Lowest energy at 3 flux quanta per cell in a hexagonal lattice with plane group p31m

A spinless charge in the infinite plane has H = (−i∇ − A)² + V, with

V = 0.1 C₁ + 0.1 C₂
C₁ = cos(2x − y) + cos(x − 2y) + cos(x + y)
C₂ = sin(3x − 2y) + sin(3x − y) − sin(2x − 3y) − sin(2x + y) − sin(x − 3y) − sin(x + 2y)

The coordinates are the phases bᵢ·r of the cell's reciprocal basis, so ∇² = ∂x² + ∂x∂y + ∂y², with energies in units of ħ²b₁²/2m. Reciprocal vectors G = (h, j) have integer entries, and |G|² = h² + hj + j². Lengths are in units of 1/b₁. The field B = curl A is uniform, and B times the cell's area is 2π × 3. Bound the bottom E₀ of the spectrum.

Bounds are rounded outwards (lower ones down, upper ones up) unless marked ≈, and the factors exp(−X/2) and √(1 − exp(−X)) below are rounded up. Percentages come from the printed numbers.

The cell's area is 4π²/√0.75, so B ≈ 0.4134967, and without V the Landau levels are (2n + 1)B. Term by term V ≥ −(0.1×3 + 0.1×6) = −0.9, and subdividing the cell proves V ≥ v = −0.509. Hence E₀ ≥ B + v ≥ −0.0956. By the diamagnetic inequality, E₀ is also at least its value with no field, which plane waves put above −0.0093. To mix the two, let K = (−i∇ − A)² ≥ B and write H = 0.8K + (0.2K + V). The bracket is at least the bottom of −0.2∇² + V, which plane waves put above −0.0457. So E₀ ≥ 0.8B − 0.0457 ≥ 0.2850, better than either.

Let P project on the lowest Landau level. It turns a wave exp(iG·r) into exp(−X/2) times a unitary, with X = |G|²/2B. These are the waves of V and V²:

wave | G² | sum of coefficients' sizes ≤ | X | exp(−X/2) ≤
C₁ | 3 | 3 | 3.628 | 0.164
C₂ | 7 | 6 | 8.46 | 0.015
C₃ = cos x + cos y + cos(x − y) | 1 | 3 | 1.21 | 0.547
C₄ = cos(3x − 2y) + cos(3x − y) + cos(2x − 3y) + cos(2x + y) + cos(x − 3y) + cos(x + 2y) | 7 | 6 | 8.46 | 0.015
C₅ = cos 3x + cos 3y + cos(3x − 3y) | 9 | 3 | 10.9 | 0.005
C₆ = cos(4x − 2y) + cos(2x − 4y) + cos(2x + 2y) | 12 | 3 | 14.5 | 0.001
C₇ = sin(4x − 3y) + sin(4x − y) − sin(3x − 4y) − sin(3x + y) − sin(x − 4y) − sin(x + 3y) | 13 | 6 | 15.7 | 0.001
C₈ = cos 4x + cos 4y + cos(4x − 4y) | 16 | 3 | 19.3 | 0.001
C₉ = sin(5x − 3y) + sin(5x − 2y) − sin(3x − 5y) − sin(3x + 2y) − sin(2x − 5y) − sin(2x + 3y) | 19 | 6 | 23.0 | 0.001
C₁₀ = cos(5x − 4y) + cos(5x − y) + cos(4x − 5y) + cos(4x + y) + cos(x − 5y) + cos(x + 4y) | 21 | 6 | 25.4 | 0.001
C₁₁ = cos 5x + cos 5y + cos(5x − 5y) | 25 | 3 | 30.2 | 0.001
C₁₂ = cos(6x − 3y) + cos(3x − 6y) + cos(3x + 3y) | 27 | 3 | 32.6 | 0.001
C₁₃ = cos(6x − 4y) + cos(6x − 2y) + cos(4x − 6y) + cos(4x + 2y) + cos(2x − 6y) + cos(2x + 4y) | 28 | 6 | 33.9 | 0.001

So ‖PVP‖ ≤ 0.3×0.164 + 0.6×0.015 = 0.0582. Each wave leaks out of the level with amplitude √(1 − exp(−X)), so the squared coupling to higher levels is at most (0.3×0.987 + 0.6×1)² ≤ 0.8030. It's also at most ‖PV²P‖, and
V² = 0.045 − 0.01 C₂ + 0.01 C₃ − 0.01 C₄ + 0.01 C₅ − 0.005 C₆ + 0.01 C₇ + 0.01 C₈ + 0.01 C₉ + 0.01 C₁₀ + 0.01 C₁₁ − 0.01 C₁₂ − 0.005 C₁₃
makes that at most 0.045 + 0.06×0.015 + 0.03×0.547 + 0.06×0.015 + 0.03×0.005 + 0.015×0.001 + 0.06×0.001 + 0.03×0.001 + 0.06×0.001 + 0.06×0.001 + 0.03×0.001 + 0.03×0.001 + 0.03×0.001 ≤ 0.0637. The two blocks of H are at least B − 0.0582 ≥ 0.35529 and 3B + v ≥ 0.73149. The 2×2 matrix with that diagonal and squared coupling 0.0637 gives E₀ ≥ 0.2286, which is no improvement. From above, the level's Gaussian state damps each wave by exp(−X). Centred at (0, 2/3)π, where C₁ ≈ −1.50 and C₂ ≈ 0, it gives E₀ ≤ 0.4096.

The unitaries for (1, 0) and (0, 1) commute up to exp(±2πi × 1/3), so they reduce to 3×3 clock and shift matrices, times phases exp(iθ₁) and exp(iθ₂). Now let P keep N levels. At each θ, Ritz's method gives an upper bound. Any E < (2N + 1)B + v is a lower one if no eigenvalue falls below it on subtracting [PV²P − (PVP)²]/[(2N + 1)B + v − E] (Schur). The best state's energy is stationary in θ, so a grid of half-spacing δ misses it by at most ½Σ|V(G)|(|h| + |j|)²δ² ≈ 6.10δ², an allowance that the lower bounds include.

N | (2N + 1)B + v | E₀ ≥ | E₀ ≤ | width/(B − E₀) | allowance for θ | time
1 | 0.73 | 0.2698 | 0.3646 | 169% | 0.0023 | 2.0 s
2 | 1.56 | 0.3297 | 0.3646 | 62% | 0.00025 | 1.9 s
4 | 3.21 | 0.3494 | 0.3645 | 27% | 0.00025 | 2.5 s
8 | 6.52 | 0.3569 | 0.3619 | 8.9% | 2.8×10⁻⁵ | 4.8 s
20 | 16.44 | 0.357531 | 0.357564 | 0.059% | 2.8×10⁻⁵ | 13 s

So 0.357531 ≤ E₀ ≤ 0.357564, and the lattice lowers the energy by between 0.055932 and 0.055966. The lowest level's upper bound alone finds 87% of the proved 0.055932. At other fields:

flux quanta | B | E₀ | B − E₀
0 | 0 | [−0.0093, −0.0092] | [0.0092, 0.0093]
2 | 0.27566 | [0.2475, 0.2528] | [0.0228, 0.0282]
3 | 0.4134967 | [0.357531, 0.357564] | [0.055932, 0.055966]
6 | 0.82699 | [0.7491, 0.7493] | [0.0776, 0.0779]